Covering a molecule with small reduced density matrices: one C=C bond and one C–N π bond of the molecule C=NC(=C)C with its C3–C4 bond stretched to 1.60 Å

The molecule C₄H₇N (SMILES C=NC(=C)C, with its heavy atoms numbered from the left), with its C3–C4 bond stretched from 1.33 to 1.60 Å. Bond lengths in Å: C1–N 1.25. We keep 6 electrons in 6 localized RHF/6-31G orbitals, and freeze the other 32. Filled in the mean field: 1 = σ(C3–C4), 2 = π(C1–N), 3 = π(C3–C4). Empty: 4 = π*(C3–C4), 5 = π*(C1–N), 6 = σ*(C3–C4).

H = Σ h_pq E_pq + ½ Σ (pq|rs)(E_pq E_rs − δ_qr E_ps), where E_pq = a_p†a_q + b_p†b_q, and a and b annihilate up and down electrons. Our bounds are for this finite model, defined by these rounded integrals, with h_pq = h_qp, (pq|rs) = (qp|rs) = (rs|pq) and all others zero. Repulsion integrals under 10 were replaced by their mean field. All energies are in millihartree.
h11 = −2715, h22 = −1900, h33 = −2042, h44 = −1913, h55 = −1516, h66 = −1888, h12 = −38, h15 = −27, h16 = −62, h23 = −86, h24 = −46, h25 = 172, h26 = −39, h34 = −104, h35 = −51, h45 = −6, h46 = 3, h56 = 54
(11|11) = 659, (11|22) = 241, (11|33) = 456, (11|44) = 471, (11|55) = 235, (11|66) = 618, (22|22) = 492, (22|33) = 225, (22|44) = 258, (22|55) = 496, (22|66) = 241, (33|33) = 410, (33|44) = 420, (33|55) = 220, (33|66) = 454, (44|44) = 469, (44|55) = 250, (44|66) = 485, (55|55) = 528, (55|66) = 235, (66|66) = 626
(13|13) = 51, (14|14) = 25, (16|16) = 154, (24|24) = 10, (25|25) = 153, (34|34) = 133, (35|35) = 10, (36|36) = 24, (46|46) = 36
(11|15) = 26, (11|16) = 16, (11|23) = 17, (11|24) = 27, (11|25) = −34, (11|26) = 16, (11|34) = 14, (11|35) = 33, (22|15) = −13, (22|16) = 33, (22|24) = −35, (22|25) = −49, (22|26) = −15, (22|34) = 44, (22|35) = −32, (22|45) = 26, (33|15) = 14, (33|16) = −10, (33|23) = 11, (33|24) = 22, (33|25) = −27, (33|26) = 11, (33|34) = −14, (33|35) = 29, (44|15) = 13, (44|16) = 30, (44|23) = 19, (44|24) = 24, (44|25) = −47, (44|26) = 10, (44|34) = 33, (44|35) = 26, (55|15) = −15, (55|16) = 29, (55|24) = −36, (55|25) = −18, (55|26) = −16, (55|34) = 38, (55|35) = −37, (55|45) = 23, (66|15) = 24, (66|23) = 16, (66|24) = 27, (66|25) = −38, (66|26) = 17, (66|35) = 34
(13|46) = 38, (14|36) = 23, (16|23) = 13, (16|25) = −12, (16|34) = 110, (16|45) = 18, (16|56) = 11, (23|25) = −20, (23|34) = 16, (25|34) = −15, (25|45) = −23, (25|56) = −11, (34|35) = −12, (34|45) = 22

We want to raise a lower bound on the energy E of the lowest singlet by treating small clusters of orbitals exactly. Which clusters should they be, and how much does it matter that they agree where they overlap? The variational 2-RDM (two-electron reduced density matrix) lower bound, or bootstrap, is a semidefinite program. Its unknowns are the one- and two-body moments (expectation values), and it minimizes ⟨H⟩ under conditions that the true state meets. The moments that it finds, the minimizer, need not be those of any state. They can be taken real, and averaged over spin rotations. We start with the sum rules ⟨N⟩ = 6, ⟨E_pq N⟩ = 6⟨E_pq⟩ and ⟨S²⟩ = 0, and with ⟨O†O⟩ ≥ 0 for every O that removes two electrons (the P condition), adds two (Q) or moves one (G). At each step we try several further conditions, and keep the cheapest that gains at least nine tenths as much as the best.

For orbital 1, say, α1 = a1†a1, β1 = b1†b1, α1′ = 1 − α1, n1 = E11, m1 = 2 − n1, S1 is its spin, and z1, s1 and d1 project on zero, single and double occupation. A configuration lists the number of electrons in each orbital. The upper bound comes from a trial state, here the lowest singlet eigenvector, at −8265.889. Its main configurations, with their weights rounded down, are 222000 89.0%, 220200 4.0%, 202020 3.7%, 121101 1.3%, 022002 0.59%, 221100 0.25%. Numbers are computed in floating point unless they are called proved. Proved bounds are rounded outwards. Unproved energies and gains can be off by 1 in their last digit, as we round them so that they add up. Working uses the printed numbers, an expectation value given without working uses the unrounded moments, and a 0 may be a small number rounded.

Step 1. P, Q and G give −8270.109, which leaves a gap of 4.220. We show a few of the moments, rounded, in units of 10⁻⁴. We mostly pick ones that differ a lot from the trial state's, or that a test below depends on.
moment | meaning | trial state | minimizer
d6 | σ*(C3–C4) doubly occupied | 74 | 95
z1 | σ(C3–C4) empty | 73 | 91
m2n6 | holes in π(C1–N) times electrons in σ*(C3–C4) | 29 | 208
n5n6 | electrons in π*(C1–N) times electrons in σ*(C3–C4) | 28 | 204
S1·S3 | spin correlation of σ(C3–C4) and π(C3–C4) | −70 | −87
S3·S6 | spin correlation of π(C3–C4) and σ*(C3–C4) | 36 | 52
E61E43 | electrons from σ(C3–C4) to σ*(C3–C4) and from π(C3–C4) to π*(C3–C4) | −2080 | −2227
Against the trial state, the minimizer changes the terms of H that move no electrons by +7.48. Among the others, it saves most on moving two electrons from σ(C3–C4) and π(C3–C4) to π*(C3–C4) and σ*(C3–C4) (−3.75), then a pair from σ(C3–C4) to σ*(C3–C4) (−2.09), then a pair from π(C3–C4) to π*(C3–C4) (−1.50).
With K = n4 + n5 + n6 electrons excited, ⟨K(K − 1)⟩/⟨K⟩ would be 1 for double excitations alone. It is 1.11 in the trial state and 1.35 in the minimizer, whose excitations come in larger bunches.

Erdahl's T1 condition is ⟨O†O + OO†⟩ ≥ 0 for any sum O of products of three annihilators. The three-body terms cancel. T2 is like T1, but for products of a creator followed by two annihilators. The negative eigenvalues of the whole T1 matrix, over spin orbitals, add up to −1478 in those units, with most weight on products of the orbitals 245 (8%), 136 (7%), 235 (6%) and 346 (6%). Those of T2 add up to −6644, led by 3†25 (4%), 4†25 (3%), 4†34 (3%) and 6†34 (3%).

To find the numbered tests, we scan thousands of simple inequalities at the minimizer, and pick a few that it breaks, favouring short ones with a large estimated gain.

(1) The spin of π(C3–C4) can couple to σ*(C3–C4) only while that holds one electron, and S3·S6 is −¾ in a singlet and ¼ in a triplet. So S3·S6 ≤ ¼ s6.
⟨¼ s6 − S3·S6⟩ = ¼(140) − 52 = −17, which is impossible. The trial state gives 2.

(2) The spin of σ(C3–C4) can't pair fully with π(C3–C4) and σ*(C3–C4) at once. They have spin j ≤ 1, and its product with a spin ½ is at least −(j + 1)/2. So S1·(S3 + S6) ≥ −s1.
⟨s1 + S1·S3 + S1·S6⟩ = 144 + (−87) + (−85) = −28, which is impossible. The trial state gives 2.6.

We can ask that a few orbitals have a positive reduced density matrix, with only the electron numbers and spins that the other orbitals can complete. Its higher moments are new unknowns, shared with any other condition on those orbitals.
A condition's cost is its number of Lagrange multipliers: one for an equation or inequality, and r(r + 1)/2 for each spin block with r rows, which makes 2034 for P, Q and G. Its least eigenvalue is that of its matrix at the current minimizer, in the moments' units, with a row for each distinct product of operators. Its gain is the rise in the bound when we add it and solve again. A density matrix has a row for each allowed state. Higher moments are chosen to make the least eigenvalue as large as possible, even where kept conditions share them.
We rank the small sets of orbitals by an estimate of their gain, and try the leading ones and a few others. Once we have kept two sets of four orbitals, we rank only sets of three, and try a set of four only if a test points to it or it was a runner-up in the last step.
condition | cost | least eigenvalue | gain
density matrix of {3,6} | 15 | −8.6 | 0.053
density matrix of {1,3,6} | 105 | −2.4 | 0.511
density matrix of {1,4,6} | 105 | −2.0 | 0.559
density matrix of {2,4,5} | 105 | −3.2 | 0.471
density matrix of {3,5,6} | 105 | −2.8 | 0.071
density matrix of {1,3,4,6} | 860 | −1.4 | 1.491
density matrix of {2,3,4,5} | 860 | −1.6 | 1.160
We keep the density matrix of {1,3,4,6}, and the gap falls to 2.729.

T2′ extends T2 by letting each of its two squares add its own single annihilators, on any of the same orbitals, to O. Braces limit O to some orbitals. Doublet or quartet limits O to that spin. An independent density matrix keeps its higher moments to itself, which matters only if it has two or more orbitals in common with another. Three-positivity is ⟨O†O⟩ ≥ 0 for every O with terms of degree one and three, with the three-body moments as new unknowns.
How much of that density matrix was needed? Each of these follows from it, and is tried in its place.
condition | cost | least eigenvalue | gain | part of its gain
T1 on {1,3,4,6} | 220 | −34 | 0.927 | 62%
quartet T2 on {1,3,4,6} | 300 | −26 | 1.026 | 69%
density matrices of {1,3,4}, {1,3,6}, {1,4,6} and {3,4,6} | 420 | −2.8 | 0.677 | 45%
independent density matrices of {1,3,4}, {1,3,6}, {1,4,6} and {3,4,6} | 420 | – | 0.656 | 44%
T2′ on {1,3,4,6} | 2928 | −60 | 1.347 | 90%
T1 on {1,3,4,6} plus T2′ on {1,3,4,6} | 3148 | – | 1.347 | 90%
three-positivity on {1,3,4,6} | 5732 | −37 | 1.457 | 98%

Step 2.
moment | meaning | trial state | minimizer
m2n5 | holes in π(C1–N) times electrons in π*(C1–N) | 1628 | 1701
m2n6 | holes in π(C1–N) times electrons in σ*(C3–C4) | 29 | 168
n5n6 | electrons in π*(C1–N) times electrons in σ*(C3–C4) | 28 | 169
E54² | a pair from π*(C3–C4) to π*(C1–N) | 60 | 224
E61E43 | electrons from σ(C3–C4) to σ*(C3–C4) and from π(C3–C4) to π*(C3–C4) | −2080 | −2201
⟨K(K − 1)⟩/⟨K⟩ is 1.32, against 1.11 in the trial state.

(3) This tests the amplitude for moving a pair from π*(C3–C4) to π*(C1–N) with the T1 operators u = a2a5b5, v = a2b3a5 and w = a2a4b4, writing (u,v) for ⟨u†v + vu†⟩.
(u,u) = ⟨α2α5β5 + α2′α5′β5′⟩ = ⟨½ m2 + d5 − ½ m2n5⟩ = ½(868) + 429 − ½(1701) = 12.5
(v,v) = ⟨α2β3α5 + α2′β3′α5′⟩ = ⟨½ n5 + ¼ m2m3 − ¼ m2n5 − ¼ m3n5 − ⅓ S2·S3 + ⅓ S2·S5 − ⅓ S3·S5⟩ = ½(902) + ¼(210) − ¼(1701) − ¼(283) − ⅓(−21) + ⅓(−6) − ⅓(3) = 11.5
(w,w) = ⟨α2α4β4 + α2′α4′β4′⟩ = ⟨½ m2 + d4 − ½ m2n4⟩ = ½(868) + 455 − ½(215) = 781.5
(u,v) = ⟨b5†b3α2′ − b5†b3α5⟩ = ⟨−½ E53n5 + ⅓ E53m2 − ⅙ E52E23⟩ = −½(13) + ⅓(−3) − ⅙(8) ≈ −8.8
(u,w) = ⟨a5†b5†b4a4⟩ = ⟨½ E54²⟩ = ½(224) = 112
(v,w) = ⟨−a4†b4†b3a5⟩ = ⟨−½ E43E45⟩ = −½(−121) = 60.5
For O = 6u + 5v − w, (O,O) = 36(12.5) + 25(11.5) + 781.5 + 60(−8.8) − 12(112) − 10(60.5) = −958, which is impossible. The trial state gives 478.

condition | cost | least eigenvalue | gain if independent | gain
density matrix of {1,2,5} | 105 | −1.3 | – | 0.015
density matrix of {2,3,4} | 105 | −4.3 | 0.226 | 0.296
density matrix of {2,3,5} | 105 | −1.8 | – | 0.314
density matrix of {2,4,5} | 105 | −2.7 | – | 0.303
density matrix of {2,3,4,5} | 860 | −1.6 | 0.907 | 1.057
density matrix of {2,4,5,6} | 860 | −1.3 | 0.640 | 0.674
We keep the density matrix of {2,3,4,5}, and the gap falls to 1.672.

Step 3.
moment | meaning | trial state | minimizer
m1m2 | holes in σ(C3–C4) times holes in π(C1–N) | 26 | 145
m1n6 | holes in σ(C3–C4) times electrons in σ*(C3–C4) | 431 | 454
m3n6 | holes in π(C3–C4) times electrons in σ*(C3–C4) | 197 | 209
n5n6 | electrons in π*(C1–N) times electrons in σ*(C3–C4) | 28 | 146
E61E43 | electrons from σ(C3–C4) to σ*(C3–C4) and from π(C3–C4) to π*(C3–C4) | −2080 | −2164

The negative eigenvalues of T1 add up to −680, led by 136 (10%), 245 (9%), 235 (9%) and 146 (8%). Those of T2 add up to −2657, led by 3†25 (3%), 4†16 (3%), 1†25 (3%) and 4†25 (3%).

(4) This tests the amplitude for moving an electron from π*(C1–N) to σ*(C3–C4) with the T1 operators u = a1a3a6 and v = a1a3a5.
(u,u) = ⟨α1α3α6 + α1′α3′α6′⟩ = ⟨½ n6 + ¼ m1m3 − ¼ m1n6 − ¼ m3n6 + ⅓ S1·S3 + ⅓ S1·S6 + ⅓ S3·S6⟩ = ½(316) + ¼(190) − ¼(454) − ¼(209) + ⅓(−73) + ⅓(−84) + ⅓(38) ≈ 0.1
(v,v) = ⟨α1α3α5 + α1′α3′α5′⟩ = ⟨½ n5 + ¼ m1m3 − ¼ m1n5 − ¼ m3n5 + ⅓ S1·S3 + ⅓ S1·S5 + ⅓ S3·S5⟩ = ½(881) + ¼(190) − ¼(146) − ¼(158) + ⅓(−73) + ⅓(3) + ⅓(−4) ≈ 387
(u,v) = ⟨a6†a5 − a6†a5α1′ − a6†a5α3′⟩ = ⟨½ E65 − ⅙ E65m1 − ⅙ E65m3 − ⅙ E61E15 − ⅙ E63E35⟩ = ½(−88) − ⅙(−8) − ⅙(−18) − ⅙(−23) − ⅙(−23) = −32
For O = 18u + v, (O,O) = 324(0.1) + 387 + 36(−32) ≈ −733, which is impossible. The trial state gives 125.

condition | cost | least eigenvalue | gain if independent | gain
density matrix of {1,4,5} | 105 | −0.72 | 0.009 | 0.010
density matrix of {1,5,6} | 105 | −0.64 | 0.018 | 0.230
density matrix of {3,5,6} | 105 | −0.87 | 0.013 | 0.034
density matrix of {4,5,6} | 105 | −0.29 | 0.003 | 0.048
density matrix of {1,3,5,6} | 860 | −0.64 | 0.278 | 0.372
We keep the density matrix of {1,3,5,6}, and the gap falls to 1.300.

Step 4.
moment | meaning | trial state | minimizer
m2n5 | holes in π(C1–N) times electrons in π*(C1–N) | 1628 | 1660
m2n6 | holes in π(C1–N) times electrons in σ*(C3–C4) | 29 | 57
m3n5 | holes in π(C3–C4) times electrons in π*(C1–N) | 140 | 152
n5n6 | electrons in π*(C1–N) times electrons in σ*(C3–C4) | 28 | 55
E61E43 | electrons from σ(C3–C4) to σ*(C3–C4) and from π(C3–C4) to π*(C3–C4) | −2080 | −2150
Against the trial state, the minimizer changes the terms of H that move no electrons by +2.48. Among the others, it saves most on moving two electrons from σ(C3–C4) and π(C3–C4) to π*(C3–C4) and σ*(C3–C4) (−1.38), then two electrons from π(C1–N) and π(C3–C4) to π*(C3–C4) and π*(C1–N) (−0.68), then a pair from σ(C3–C4) to σ*(C3–C4) (−0.55).

(5) This tests the amplitude for moving an electron from σ(C3–C4) to π(C1–N) with the T1 operators u = a2a3a5 and v = a1a3a5.
(u,u) = ⟨α2α3α5 + α2′α3′α5′⟩ = ⟨½ n5 + ¼ m2m3 − ¼ m2n5 − ¼ m3n5 + ⅓ S2·S3 + ⅓ S2·S5 + ⅓ S3·S5⟩ = ½(872) + ¼(99) − ¼(1660) − ¼(152) + ⅓(−8) + ⅓(−10) + ⅓(−4) ≈ 0.4
(v,v) = ⟨α1α3α5 + α1′α3′α5′⟩ = ⟨½ n5 + ¼ m1m3 − ¼ m1n5 − ¼ m3n5 + ⅓ S1·S3 + ⅓ S1·S5 + ⅓ S3·S5⟩ = ½(872) + ¼(187) − ¼(55) − ¼(152) + ⅓(−72) + ⅓(−1) + ⅓(−4) ≈ 405
(u,v) = ⟨−a2†a1α3′ + a2†a1α5⟩ = ⟨−⅙ E21m3 + ⅙ E21n5 − ⅙ E23E31 − ⅙ E51E25⟩ = −⅙(−12) + ⅙(92) − ⅙(−24) − ⅙(−48) ≈ 29.3
For O = 20u − v, (O,O) = 400(0.4) + 405 − 40(29.3) = −607, which is impossible. The trial state gives 219.

condition | cost | least eigenvalue | gain if independent | gain
density matrix of {1,2,3} | 105 | −0.31 | 0.002 | 0.019
density matrix of {1,2,4} | 105 | −0.60 | 0.009 | 0.017
density matrix of {1,2,6} | 105 | −0.41 | 0.007 | 0.065
density matrix of {4,5,6} | 105 | 0.51 | 0.000 | 0.000
density matrix of {1,2,3,5} | 860 | −0.24 | 0.100 | 0.228
The last addition has cut the gain of the density matrix of {4,5,6} from 0.048 to 0.000. We keep the density matrix of {1,2,3,5}, and the gap falls to 1.072.

In one more step we solve with 3 conditions, but the one that we would keep narrows the gap by under 1%. We stop without it.

These four additions cost 3440. Leaving out each addition in turn would lose 1.127, 0.776, 0.404 and 0.228. For comparison, P, Q and G would leave 2.536 with the density matrices of all triples at a cost of 2100, or 1.240 with all of T1 at a cost of 2695, or 0.212 with all of T2′ at a cost of 30201.

For the conditions that we kept, the Lagrange multipliers write H as a constant plus terms with nonnegative expectation values (a sum-of-squares certificate, too long to print). Rounding them and the trial state, checking in exact arithmetic and rounding the result outwards proves −8266.962 ≤ E ≤ −8265.889.
Evaluating the certificate in the trial state shows where the remaining gap is, rounded so as to add up: 0.041 in P, 0.049 in Q, 0.537 in G, 0.165 in the density matrix of {1,3,4,6}, 0.126 in the density matrix of {2,3,4,5}, 0.060 in the density matrix of {1,3,5,6} and 0.094 in the density matrix of {1,2,3,5}.